Lehmann's bounds on two ¹Σ⁺ levels of two electrons on three charges 5/4 (line with spacings R and 3R/2, R = 1.25 bohr)

Two electrons move in the continuum around fixed point charges: X(1), X(2) and X(3) lie on a line in that order, with spacings R and 3R/2, where R = 1.25. In atomic units Ĥ = h₁ + h₂ + 1/r₁₂, with h = −∇²/2 − (5/4)/r_X(1) − (5/4)/r_X(2) − (5/4)/r_X(3). Energies omit the Coulomb energy among the centres, (25/16)/1.25 + (25/16)/1.875 + (25/16)/3.125 ≈ 2.583. The point group is C∞v, of whose rotations about the z axis only multiples of 45° are used to sort the states. In the sector ¹Σ⁺ (totally symmetric), the levels are E₀ ≤ E₁ ≤ …, with each multiplet counted once. Enclose the lowest few together.

Energy bounds are rounded outwards (lower ones and ρ down, upper ones up), and certified gaps are rounded up. The height above E₀ and its percentage come from the printed bounds.

The states of h below −0.335 are counted by the eigenvalues above 1 of its Birman–Schwinger kernel. Expanding that in 1518 Sturmians, with a bound on the rest, shows that eigenvalue number 31 is at most 0.969, so there are only 30: 10×σ + 6×π + 3×δ + φ. Gaussian orbitals |i⟩ approximate those, and 5×σ + 3×π + δ more allow for correlation. Bounds on their residuals prove h ≥ Σ eᵢ|i⟩⟨i| − 0.335(1 − P), where P projects on all 43. These are the main ones used below, with their radius about the centre of charge, their mean inverse distance from each kind of centre (which shows where they sit) and their e:

orbital | √⟨r²⟩ | ⟨1/r_X(1)⟩ | ⟨1/r_X(2)⟩ | ⟨1/r_X(3)⟩ | e
1σ | 1.26 | 1.02 | 1.32 | 0.51 | −2.4751
2σ | 1.85 | 0.68 | 0.62 | 1.09 | −1.8261
3σ | 2.16 | 0.79 | 0.84 | 0.67 | −1.2739
4σ | 3.0 | 0.44 | 0.43 | 0.39 | −0.9083
5σ | 4.0 | 0.32 | 0.32 | 0.39 | −0.7419

Without repulsion a configuration has its bare energy, the sum of its e. A state with an electron outside P is only known to lie above −2.4751 − 0.335 = −2.8101, a ceiling on every bound from these orbitals. Bazley's projection restores part of the repulsion: by Cauchy–Schwarz, 1/r₁₂ is at least the operator that is (Q r₁₂ Q)⁻¹ on a set Q of configurations and 0 elsewhere, so that replacement lowers every level.

Alone in Q, a configuration is lifted by 1/⟨r₁₂⟩, which is less than its true ⟨1/r₁₂⟩, while the others stay at their bare energies. The lowest few are:

sector | configuration | bare | ⟨r₁₂⟩ | bare + 1/⟨r₁₂⟩ | ⟨1/r₁₂⟩
¹Σ⁺ | (1σ)² | −2.4751 − 2.4751 = −4.9502 | 1.490 | −4.28 | 0.896
¹Σ⁺ | 1σ 2σ | −2.4751 − 1.8261 = −4.3012 | 1.897 | −3.77 | 0.712
¹Σ⁺ | 1σ 3σ | −2.4751 − 1.2739 = −3.7490 | 2.094 | −3.27 | 0.752
¹Σ⁺ | (2σ)² | −1.8261 − 1.8261 = −3.6522 | 2.154 | −3.19 | 0.690
¹Σ⁺ | 1σ 4σ | −2.4751 − 0.9083 = −3.3834 | 3.017 | −3.05 | 0.432
¹Σ⁺ | 1σ 5σ | −2.4751 − 0.7419 = −3.2170 | 3.985 | −2.97 | 0.329
¹Σ⁺ | 2σ 3σ | −1.8261 − 1.2739 = −3.1000 | 2.041 | −2.61 | 0.708

That projection supplies a ρ ≤ Eₙ. Take the lowest n Ritz functions ψ of K correlated Gaussians, with upper bounds λ and residuals r = (Ĥ − λ)ψ. If their matrix of (Ĥ − x)(Ĥ − ρ) has k negative eigenvalues, then at least k levels lie between x and ρ, so Eₙ₋ₖ > x. That is Lehmann's bound. Even with half its kinetic energy, h is certified to stay above −3.5. So with T the electrons' kinetic energy and any s > 0, Ĥ + c ≥ (T + s)/2 for c = 7 + s/2. Dividing the product by Ĥ + c gives a weighted bound, in which (ρ + c)μ takes the place of ‖r‖² when x is near λ, for a certified μ ≥ 2⟨r|(T + s)⁻¹|r⟩. For comparison, "one by one" estimates the gap from applying that to single functions from the top down, each taking as its ρ the better of the result for the level above and Bazley's bound on it.

¹Σ⁺ has 15·16/2 (σ⊗σ) + 9·10/2 (π⊗π) + 4·5/2 (δ⊗δ) + 1·2/2 (φ⊗φ) = 176 configurations. With Q made from the lowest orbitals:

orbitals | size of Q | E₀ ≥ | E₁ ≥ | E₂ ≥
1 | 1 | −4.3012 | −4.2790 | −3.7490
2 | 3 | −4.2695 | −3.7513 | −3.7490
3 | 6 | −4.2521 | −3.7462 | −3.3834
5 | 7 | −4.2471 | −3.7462 | −3.3834
8 | 13 | −4.2407 | −3.7385 | −3.2383
13 | 22 | −4.2374 | −3.7294 | −3.2322
18 | 47 | −4.2334 | −3.7270 | −3.2237
30 | 83 | −4.2309 | −3.7235 | −3.2196
36 | 121 | −4.2225 | −3.7094 | −3.2080
43 | 176 | −4.2001 | −3.6924 | −3.1844

Take n = 2, ρ = −3.185, s = 2 and c = 8. In brackets is each Ritz value's gap to its weighted lower bound, with both rounded outwards:

K | λ₀ | λ₁ | seconds
8 | −4.127 (0.496) | −3.605 (0.939) | 0.4
16 | −4.159 (0.134) | −3.647 (0.389) | 0.8
32 | −4.169 (0.040) | −3.664 (0.097) | 1.8
64 | −4.1727 (0.0060) | −3.667 (0.018) | 4.4
128 | −4.17322 (0.00066) | −3.6685 (0.0019) | 13
256 | −4.173268 (0.000067) | −3.66860 (0.00022) | 42

At K = 256, the certified gaps compare with the estimates from the matrix's diagonal alone:

level | ‖r‖²/(ρ − λ) | unweighted gap | μ(ρ + c)/(ρ − λ) | weighted gap | one by one
E₀ | 0.0543/0.988268 ≈ 0.055 | 0.056 | 1.36×10⁻⁵·4.815/0.988268 ≈ 6.6×10⁻⁵ | 0.000067 | 0.00012
E₁ | 0.0668/0.48360 ≈ 0.14 | 0.14 | 2.07×10⁻⁵·4.815/0.48360 ≈ 0.00021 | 0.00022 | 0.00021

level | leading configurations (uncertified) | best enclosure | height above E₀
E₀ | (1σ)² 90% | [−4.173335, −4.173268] | —
E₁ | 1σ 2σ 86% | [−3.66882, −3.66860] | [0.504448, 0.504735] (±0.028%)